Five spins coupled to two boson modes

X and Z are Pauli matrices, a string is a product of them, and a₁ and a₂ annihilate bosons. Enclose the lowest eigenvalue E₀ of
  (a) H = −2Z₃Z₅ − X₁ − 2X₂ − X₃ − 3X₄ − 3X₅ + 2a₁†a₁ + (a₁ + a₁†)(Z₁ + 2Z₂ + Z₄ + 2Z₅) + 4a₂†a₂ + (a₂ + a₂†)(2Z₂ − Z₄ + Z₅)
  (b) H = Z₃Z₅ − 3X₁ − X₂ − 3X₃ − X₄ − X₅ + a₁†a₁ + (a₁ + a₁†)(2Z₁ + Z₂ + Z₄ + Z₅) + 4a₂†a₂ + (a₂ + a₂†)(Z₂ + Z₄ − Z₅)
  (c) H = −Z₃Z₅ − 2X₁ − X₂ − 2X₃ − 4X₄ − 4X₅ + 2a₁†a₁ + (a₁ + a₁†)(Z₁ + Z₂ + Z₄ + Z₅) + a₂†a₂ + (a₂ + a₂†)(2Z₂ + Z₄ + 2Z₅)

Bounds are rounded outwards (lower ones down, upper ones up). Percentages come from the rounded numbers as printed.

(a) A mode of frequency ω that couples to a spin operator Q has ωa†a + (a + a†)Q = ω(a + Q/ω)†(a + Q/ω) − Q²/ω. The first term is nonnegative, and is dropped. Here Q²/ω is
  (Z₁ + 2Z₂ + Z₄ + 2Z₅)²/2 = 5 + 2Z₁Z₂ + Z₁Z₄ + 2Z₁Z₅ + 2Z₂Z₄ + 4Z₂Z₅ + 2Z₄Z₅, for a₁
  (2Z₂ − Z₄ + Z₅)²/4 = 3/2 − Z₂Z₄ + Z₂Z₅ − (1/2)Z₄Z₅, for a₂
so H ≥ −13/2 + K, with K = −2Z₃Z₅ − X₁ − 2X₂ − X₃ − 3X₄ − 3X₅ − 2Z₁Z₂ − Z₁Z₄ − 2Z₁Z₅ − Z₂Z₄ − 5Z₂Z₅ − (3/2)Z₄Z₅. On any set of mutually anticommuting strings P, Σ⟨P⟩² ≤ 1, because the operator Σ⟨P⟩P has the mean Σ⟨P⟩² and squares to that same number. These inequalities can be added with weights. The weighted sets
  3 × {X₁, Z₁Z₂}
  1 × {X₂, Z₁Z₂}
  2 × {X₄, Z₁Z₄}
  2 × {X₄, Z₂Z₄}
  4 × {X₅, Z₁Z₅}
  5 × {X₂, Z₂Z₅}
  4 × {X₅, Z₂Z₅}
  3 × {Z₃Z₅, X₃}
  1 × {Z₃Z₅, X₅}
  3 × {X₄, Z₄Z₅}
add up to 4⟨Z₃Z₅⟩² + 3⟨X₁⟩² + 6⟨X₂⟩² + 3⟨X₃⟩² + 7⟨X₄⟩² + 9⟨X₅⟩² + 4⟨Z₁Z₂⟩² + 2⟨Z₁Z₄⟩² + 4⟨Z₁Z₅⟩² + 2⟨Z₂Z₄⟩² + 9⟨Z₂Z₅⟩² + 3⟨Z₄Z₅⟩² ≤ 28. By Cauchy–Schwarz, with each squared coupling divided by its coefficient in that sum,
  ⟨K⟩² ≤ 28·(4/4 + 1/3 + 4/6 + 1/3 + 9/7 + 9/9 + 4/4 + 1/2 + 4/4 + 1/2 + 25/9 + (9/4)/3) = 2809/9,
so E₀ ≥ −145/6 ≥ −24.1667.

For an upper bound, give the spins (⟨Z⟩, ⟨X⟩) = (−0.96, 0.28), (−0.96, 0.28), (−0.8, 0.6), (−0.8, 0.6), (−0.96, 0.28), so that ⟨Q⟩ is −5.6 for a₁ and −2.08 for a₂. A coherent state with a = −⟨Q⟩/ω adds −⟨Q⟩²/ω, and ⟨H⟩ = −2·(−0.8)·(−0.96) − 0.28 − 2·0.28 − 0.6 − 3·0.6 − 3·0.28 − 0.5·31.36 − 0.25·4.3264 = −22.3776.

Hence −24.1667 ≤ E₀ ≤ −22.3776, a gap of 8.0% of the trial energy's depth below the mean over all spin states with no bosons (at 0).

(b) Here Q²/ω is
  (2Z₁ + Z₂ + Z₄ + Z₅)²/1 = 7 + 4Z₁Z₂ + 4Z₁Z₄ + 4Z₁Z₅ + 2Z₂Z₄ + 2Z₂Z₅ + 2Z₄Z₅, for a₁
  (Z₂ + Z₄ − Z₅)²/4 = 3/4 + (1/2)Z₂Z₄ − (1/2)Z₂Z₅ − (1/2)Z₄Z₅, for a₂
so H ≥ −31/4 + K, with K = Z₃Z₅ − 3X₁ − X₂ − 3X₃ − X₄ − X₅ − 4Z₁Z₂ − 4Z₁Z₄ − 4Z₁Z₅ − (5/2)Z₂Z₄ − (3/2)Z₂Z₅ − (3/2)Z₄Z₅. The weighted sets
  3 × {X₁, Z₁Z₂}
  3 × {X₁, Z₁Z₄}
  1 × {X₂, Z₂Z₄}
  1 × {X₄, Z₂Z₄}
  1 × {X₁, Z₁Z₅}
  2 × {X₅, Z₁Z₅}
  1 × {X₂, Z₂Z₅}
  2 × {Z₃Z₅, X₃}
  1 × {X₄, Z₄Z₅}
add up to 2⟨Z₃Z₅⟩² + 7⟨X₁⟩² + 2⟨X₂⟩² + 2⟨X₃⟩² + 2⟨X₄⟩² + 2⟨X₅⟩² + 3⟨Z₁Z₂⟩² + 3⟨Z₁Z₄⟩² + 3⟨Z₁Z₅⟩² + 2⟨Z₂Z₄⟩² + ⟨Z₂Z₅⟩² + ⟨Z₄Z₅⟩² ≤ 15. By Cauchy–Schwarz,
  ⟨K⟩² ≤ 15·(1/2 + 9/7 + 1/2 + 9/2 + 1/2 + 1/2 + 16/3 + 16/3 + 16/3 + (25/4)/2 + (9/4)/1 + (9/4)/1) = 26385/56,
so E₀ ≥ −29.4563.

For an upper bound, give the spins (⟨Z⟩, ⟨X⟩) = (0.96, 0.28), (1, 0), (−0.28, 0.96), (1, 0), (1, 0), so that ⟨Q⟩ is 4.92 for a₁ and 1 for a₂. Then ⟨H⟩ = −0.28 − 3·0.28 − 3·0.96 − 24.2064 − 0.25 = −28.4564.

Hence −29.4563 ≤ E₀ ≤ −28.4564, a gap of 3.5% of the trial energy's depth below the mean over all spin states with no bosons (at 0).

(c) Here Q²/ω is
  (Z₁ + Z₂ + Z₄ + Z₅)²/2 = 2 + Z₁Z₂ + Z₁Z₄ + Z₁Z₅ + Z₂Z₄ + Z₂Z₅ + Z₄Z₅, for a₁
  (2Z₂ + Z₄ + 2Z₅)²/1 = 9 + 4Z₂Z₄ + 8Z₂Z₅ + 4Z₄Z₅, for a₂
so H ≥ −11 + K, with K = −Z₃Z₅ − 2X₁ − X₂ − 2X₃ − 4X₄ − 4X₅ − Z₁Z₂ − Z₁Z₄ − Z₁Z₅ − 5Z₂Z₄ − 9Z₂Z₅ − 5Z₄Z₅. The weighted sets
  1 × {X₁, Z₁Z₂}
  1 × {X₁, Z₁Z₄}
  2 × {X₂, Z₂Z₄}
  3 × {X₄, Z₂Z₄}
  1 × {X₁, Z₁Z₅}
  1 × {X₂, Z₂Z₅}
  8 × {X₅, Z₂Z₅}
  2 × {Z₃Z₅, X₃}
  5 × {X₄, Z₄Z₅}
add up to 2⟨Z₃Z₅⟩² + 3⟨X₁⟩² + 3⟨X₂⟩² + 2⟨X₃⟩² + 8⟨X₄⟩² + 8⟨X₅⟩² + ⟨Z₁Z₂⟩² + ⟨Z₁Z₄⟩² + ⟨Z₁Z₅⟩² + 5⟨Z₂Z₄⟩² + 9⟨Z₂Z₅⟩² + 5⟨Z₄Z₅⟩² ≤ 24. By Cauchy–Schwarz,
  ⟨K⟩² ≤ 24·(1/2 + 4/3 + 1/3 + 4/2 + 16/8 + 16/8 + 1 + 1 + 1 + 25/5 + 81/9 + 25/5) = 724,
so E₀ ≥ −11 − 2√181 ≥ −37.9073.

For an upper bound, give the spins (⟨Z⟩, ⟨X⟩) = (0.8, 0.6), (1, 0), (0.28, 0.96), (0.96, 0.28), (0.96, 0.28), so that ⟨Q⟩ is 3.72 for a₁ and 4.88 for a₂. Then ⟨H⟩ = −0.28·0.96 − 2·0.6 − 2·0.96 − 4·0.28 − 4·0.28 − 0.5·13.8384 − 23.8144 = −36.3624.

Hence −37.9073 ≤ E₀ ≤ −36.3624, a gap of 4.2% of the trial energy's depth below the mean over all spin states with no bosons (at 0).